Testing second-order perturbation theory for a Coulomb-plus-linear potential in three dimensions

(a) A particle in three dimensions has H = −∇² + V with V = r/10 − 2/r (ħ²/2m = 1). E₀ is its lowest energy. Let C be the energy through second order in P = r/10. First order is too high and the second-order term is negative, which suggests E₀ ≥ C. Prove or refute this.
(b) A particle in three dimensions has H = −∇² + V with V = r/10 − 6/r (ħ²/2m = 1). E₀ is its lowest energy with angular momentum ℓ = 2. The rest is as in (a).
(c) A particle in three dimensions has H = −∇² + V with V = r/10 − 8/r (ħ²/2m = 1). E₀ is its lowest energy with angular momentum ℓ = 3. The rest is as in (a).

Bounds are rounded outwards (lower ones down, upper ones up), energy variances are rounded up, and in the proof C is rounded towards E₀. Gaps and percentages come from the rounded numbers as printed.

(a) The ground state has no node, so work among radial states. Here ∇²ψ = ψ″ + 2ψ′/r, with weight r².

Without P the state is φ = e^(−r), at energy −1. Averaging over the normalized φ², ⟨rⁿ⁺¹⟩/⟨rⁿ⟩ = (n + 3)/2, so ⟨r⟩ = 3/2, ⟨r²⟩ = 3 and ⟨r³⟩ = 15/2. Then the first order is ⟨r/10⟩ = 3/20. The correction gφ solves −∇²g + 2g′ = 3/20 − r/10, and matching powers gives g = −r²/40. The second order is
  ⟨g(P − 3/20)⟩ = ⟨−r³/400 + 3r²/800⟩ = −3/160 + 9/800 = −3/400
so C = −1 + 3/20 − 3/400 = −343/400 = −0.8575.

Let E₁ be the next level in this sector. The Coulomb potential V₀ = −3/r has levels eₙ = −9/(4(n + 1)²). Since
  r(V − V₀ − 5/8) = r²/10 − 5r/8 + 1 = (1/10)(r − 25/8)² + 3/128 ≥ 0
min–max gives E₁ ≥ −9/16 + 5/8 = 1/16 > 1/20. If E₁ ≥ ρ, then (H − E₀)(H − ρ) ≥ 0, so a state of mean energy η < ρ and variance σ² gives Temple's bounds η − σ²/(ρ − η) ≤ E₀ ≤ η.

For ψ = (1 + r/4)φ with φ = e^(−5r/4), (H + 1)ψ = (r²/40 − 13r/320 + 3/16)φ. Averaging over the normalized φ², ⟨rⁿ⁺¹⟩/⟨rⁿ⟩ = 2(n + 3)/5, so ⟨r⟩ = 6/5, ⟨r²⟩ = 48/25, ⟨r³⟩ = 96/25 and ⟨r⁴⟩ = 1152/125. Then
  ‖ψ‖² = ⟨r²/16 + r/2 + 1⟩ = 3/25 + 3/5 + 1 = 43/25
  (ψ, (H + 1)ψ) = ⟨r³/160 + 19r²/1280 + r/160 + 3/16⟩ = 3/125 + 57/2000 + 3/400 + 3/16 = 99/400
  ‖(H + 1)ψ‖² = ⟨r⁴/1600 − 13r³/6400 + 1129r²/102400 − 39r/2560 + 9/256⟩ = 18/3125 − 39/5000 + 3387/160000 − 117/6400 + 9/256 = 28803/800000
so η = −1 + (99/400)/(43/25) = −589/688 and σ² = (28803/800000)/(43/25) − (99/688)² < 0.000227. Thus E₀ ≥ −589/688 − 0.000227/(1/20 + 589/688) > −0.856356. That exceeds C, so the claim is true here.

So −0.856356 ≤ E₀ ≤ −0.856104, a gap of 0.022% of the kinetic energy (1.13). Numerically (uncertified) E₀ ≈ −0.8562399. On the same scale the lower bound misses it by 0.010%, and the upper by 0.012%. C = −0.8575 lies below the numerical E₀ by 0.11% of that scale.

(b) Writing ψ = r²Yf(r), with Y a spherical harmonic, makes f a radial function in 7 dimensions, with ∇²f = f″ + 6f′/r and weight r⁶.

Without P the state is φ = e^(−r), at energy −1. Averaging over the normalized φ², ⟨rⁿ⁺¹⟩/⟨rⁿ⟩ = (n + 7)/2, so ⟨r⟩ = 7/2, ⟨r²⟩ = 14 and ⟨r³⟩ = 63. Then the first order is ⟨r/10⟩ = 7/20. The correction gφ solves −∇²g + 2g′ = 7/20 − r/10, and matching powers gives g = −r²/40. The second order is
  ⟨g(P − 7/20)⟩ = ⟨−r³/400 + 7r²/800⟩ = −63/400 + 49/400 = −7/200
so C = −1 + 7/20 − 7/200 = −137/200 = −0.685.

The Coulomb potential V₀ = −8/r has levels eₙ = −16/(n + 3)². Since
  r(V − V₀ − 8/9) = r²/10 − 8r/9 + 2 = (1/10)(r − 40/9)² + 2/81 ≥ 0
min–max gives E₁ ≥ −1 + 8/9 = −1/9.

For f = φ = e^(−11r/10), (H + 121/100)f = (r/10 + 3/(5r))φ. Averaging over the normalized φ², ⟨rⁿ⁺¹⟩/⟨rⁿ⟩ = 5(n + 7)/11, so ⟨1/r²⟩ = 121/750, ⟨1/r⟩ = 11/30, ⟨r⟩ = 35/11 and ⟨r²⟩ = 1400/121. Then
  (f, (H + 121/100)f) = ⟨r/10 + 3/(5r)⟩ = 7/22 + 11/50 = 148/275
  ‖(H + 121/100)f‖² = ⟨r²/100 + 3/25 + 9/(25r²)⟩ = 14/121 + 3/25 + 363/6250 = 222173/756250
so η = −121/100 + 148/275 = −739/1100 and σ² = 222173/756250 − (148/275)² < 0.00415. Thus E₀ ≥ −739/1100 − 0.00415/(−1/9 + 739/1100) > −0.6793. That exceeds C, so the claim is true here.

So −0.6793 ≤ E₀ ≤ −0.6718, a gap of 0.58% of the kinetic energy (1.29). Numerically (uncertified) E₀ ≈ −0.67569. On the same scale the lower bound misses it by 0.28%, and the upper by 0.30%. C = −0.685 lies below the numerical E₀ by 0.72% of that scale.

(c) Writing ψ = r³Yf(r), with Y a spherical harmonic, makes f a radial function in 9 dimensions, with ∇²f = f″ + 8f′/r and weight r⁸.

Without P the state is φ = e^(−r), at energy −1. Averaging over the normalized φ², ⟨rⁿ⁺¹⟩/⟨rⁿ⟩ = (n + 9)/2, so ⟨r⟩ = 9/2, ⟨r²⟩ = 45/2 and ⟨r³⟩ = 495/4. Then the first order is ⟨r/10⟩ = 9/20. The correction gφ solves −∇²g + 2g′ = 9/20 − r/10, and matching powers gives g = −r²/40. The second order is
  ⟨g(P − 9/20)⟩ = ⟨−r³/400 + 9r²/800⟩ = −99/320 + 81/320 = −9/160
so C = −1 + 9/20 − 9/160 = −97/160 < −0.6062.

The Coulomb potential V₀ = −32/(3r) has levels eₙ = −256/(9(n + 4)²). Since
  r(V − V₀ − 32/31) = r²/10 − 32r/31 + 8/3 = (1/10)(r − 160/31)² + 8/2883 ≥ 0
min–max gives E₁ ≥ −256/225 + 32/31 = −736/6975 > −1/8.

For f = φ = e^(−7r/6), (H + 49/36)f = (r/10 + 4/(3r))φ. Averaging over the normalized φ², ⟨rⁿ⁺¹⟩/⟨rⁿ⟩ = 3(n + 9)/7, so ⟨1/r²⟩ = 7/72, ⟨1/r⟩ = 7/24, ⟨r⟩ = 27/7 and ⟨r²⟩ = 810/49. Then
  (f, (H + 49/36)f) = ⟨r/10 + 4/(3r)⟩ = 27/70 + 7/18 = 244/315
  ‖(H + 49/36)f‖² = ⟨r²/100 + 4/15 + 16/(9r²)⟩ = 81/490 + 4/15 + 14/81 = 4801/7938
so η = −49/36 + 244/315 = −739/1260 and σ² = 4801/7938 − (244/315)² < 0.00481. Thus E₀ ≥ −739/1260 − 0.00481/(−1/8 + 739/1260) > −0.5970. That exceeds C, so the claim is true here.

So −0.5970 ≤ E₀ ≤ −0.5865, a gap of 0.78% of the kinetic energy (1.35). Numerically (uncertified) E₀ ≈ −0.58912. On the same scale the lower bound misses it by 0.58%, and the upper by 0.19%. C = −0.60625 lies below the numerical E₀ by 1.3% of that scale.